Magnetization steps of spins 1/2 and 1 on a ring of 8 with a dangling site on each vertex

Sites 1…8 have spin s = 1/2; sites 9…16 have spin s = 1. H = Σ J Sᵢ·Sⱼ over 16 bonds:
J = 1 on 1–2, 1–8, 1–9, 2–3, 2–10, 3–4, 3–11, 4–5, 4–12, 5–6, 5–13, 6–7, 6–14, 7–8, 7–15, 8–16
Bound the lowest energy E(S) of each total spin. With M the total Sᶻ, which M are provably the ground state's in H − hM?

Bounds on E(S) are rounded outwards (lower ones down, upper ones up), and the largest ε is rounded up. Gaps, steps and percentages come from the printed numbers.

The polarized state has E(12) = 8×0.25 + 8×0.5 = 6. A magnon Σ uᵢS⁻ᵢ lowers this by ε if εuᵢ = Σⱼ J sⱼ(uᵢ − uⱼ). Here Σⱼ J sⱼ is 2 on {1…8} and 0.5 on {9…16}, which leads to ε(ε − 3/2)(ε² − 3ε + 1/4)²(ε² − (5/2)ε + 1/2)²(ε² − 2ε + 1/2)²(ε² − (7/2)ε + 1) = 0. The largest ε is the top root of ε² − (7/2)ε + 1, just under 3.1862. With each spin split into 2s spins 1/2, magnons are bosons whose hard cores and SᶻSᶻ repulsion (J > 0) only raise the energy, so E(12 − k) ≥ 6 − 3.1862k, and ε is the saturation field.

For S = 9, split H − 1.5M into solvable pieces and their symmetry images, whose minima add up to a lower bound. S(A) sums the spins on the sites A, and a ⊗ b → c gives the sizes of two spins and of their sum. M′ is a piece's own M:
  S₁·S₉ − 1.5M′ is least at 1/2 ⊗ 1 → 1/2: −1 − 1.5×(1/2) = −1.75; likewise S₂·S₁₀, S₃·S₁₁, S₄·S₁₂, S₅·S₁₃, S₆·S₁₄, S₇·S₁₅ and S₈·S₁₆
  0.5 S₁·S(2,8) is least at 1/2 ⊗ 1 → 1/2: 0.5×(−1) = −0.5 [8 images]
Bonds in several pieces get their full J: 2×0.5 = 1 on 1–2 (and bonds equivalent by symmetry). The pieces' fields total 1.5 on every site. The sum is −8×1.75 − 8×0.5 = −18, so at M = S, E(S) ≥ −18 + 1.5S.

A moment bound minimizes ⟨H⟩ requiring only ⟨O†O⟩ ≥ 0 for spin polynomials O of a given degree (at degree 3, scalars and vectors on connected sites), and that S² acts as S(S+1) in the moments used. From degree 2 it also uses two facts about a sector's lowest state: ⟨[H, Sᵢ·Sⱼ×Sₖ]⟩ = 0, and ⟨[O, [H, O]]⟩ ≥ 0 for O = Σ c Sᵢ·Sⱼ. At S = 9 the sizes are 13 (<0.1 s), 463 (1 s) and 668 (1 s) moments. Certified bounds on E(S), with the pieces retuned for each S:
S | multiplets | magnons ≥ | pieces ≥ | degree 1 ≥ | degree 2 ≥ | degree 3 ≥ | trial ≤
11 | 15 | 2.813 | 2.500 | −8.110 | 2.738 | 2.809 | 2.814
10 | 112 | −0.373 | −1.000 | −9.913 | −0.380 | −0.236 | −0.190
9 | 552 | −3.559 | −4.500 | −11.352 | −2.984 | −2.848 | −2.773
8 | 2008 | −6.745 | −6.000 | −12.486 | −4.958 | −4.827 | −4.714
7 | 5712 | −9.931 | −7.500 | −13.374 | −6.368 | −6.183 | −6.036
6 | 13,132 | −13.118 | −8.500 | −14.069 | −7.422 | −7.191 | −7.037
5 | 24,852 | −16.304 | −9.250 | −14.613 | −8.214 | −8.001 | −7.854
4 | 38,992 | −19.490 | −10.000 | −15.033 | −8.677 | −8.611 | −8.560
3 | 50,456 | −22.676 | −10.000 | −15.350 | −8.880 | −8.834 | −8.767
2 | 52,456 | −25.862 | −10.000 | −15.578 | −9.014 | −8.979 | −8.929
1 | 40,304 | −29.049 | −10.000 | −15.726 | −9.096 | −9.067 | −9.040
0 | 15,190 | −32.235 | −10.000 | −15.798 | −9.132 | −9.107 | −9.092

Relative to the spectrum's width, about 6 + 9.092 = 15.092, the worst gaps to the trial energies are 153% for magnons (at S = 0), 11% for pieces (at S = 9), 72% for degree 1 (at S = 11), 2.6% for degree 2 (at S = 6) and 1.0% for degree 3 (at S = 6).

M = S is lowest wherever its trial energy − hS is below the lower bound − hS′ of every other spin S′. That proves these steps below saturation:
  M = 0 between h = 0 and −9.067 + 9.092 = 0.025
  M = 4 between h = −8.56 + 8.834 = 0.274 and −8.001 + 8.56 = 0.559
  M = 7 between h = −6.036 + 7.191 = 1.155 and −4.827 + 6.036 = 1.209
  M = 8 between h = −4.714 + 6.183 = 1.469 and −2.848 + 4.714 = 1.866
  M = 9 between h = −2.773 + 4.827 = 2.054 and −0.236 + 2.773 = 2.537
  M = 10 between h = −0.19 + 2.848 = 2.658 and 2.813 + 0.19 = 3.003
  M = 11 between h = 2.814 + 0.236 = 3.05 and 6 − 2.814 = 3.186
The widest of these, at 3/4 of the full M, spans 15% of the saturation field. The table leaves M = 1, 2, 3, 5 and 6 undecided. The graph is bipartite, so Lieb–Mattis gives S = 0 at h = 0 without any numerics.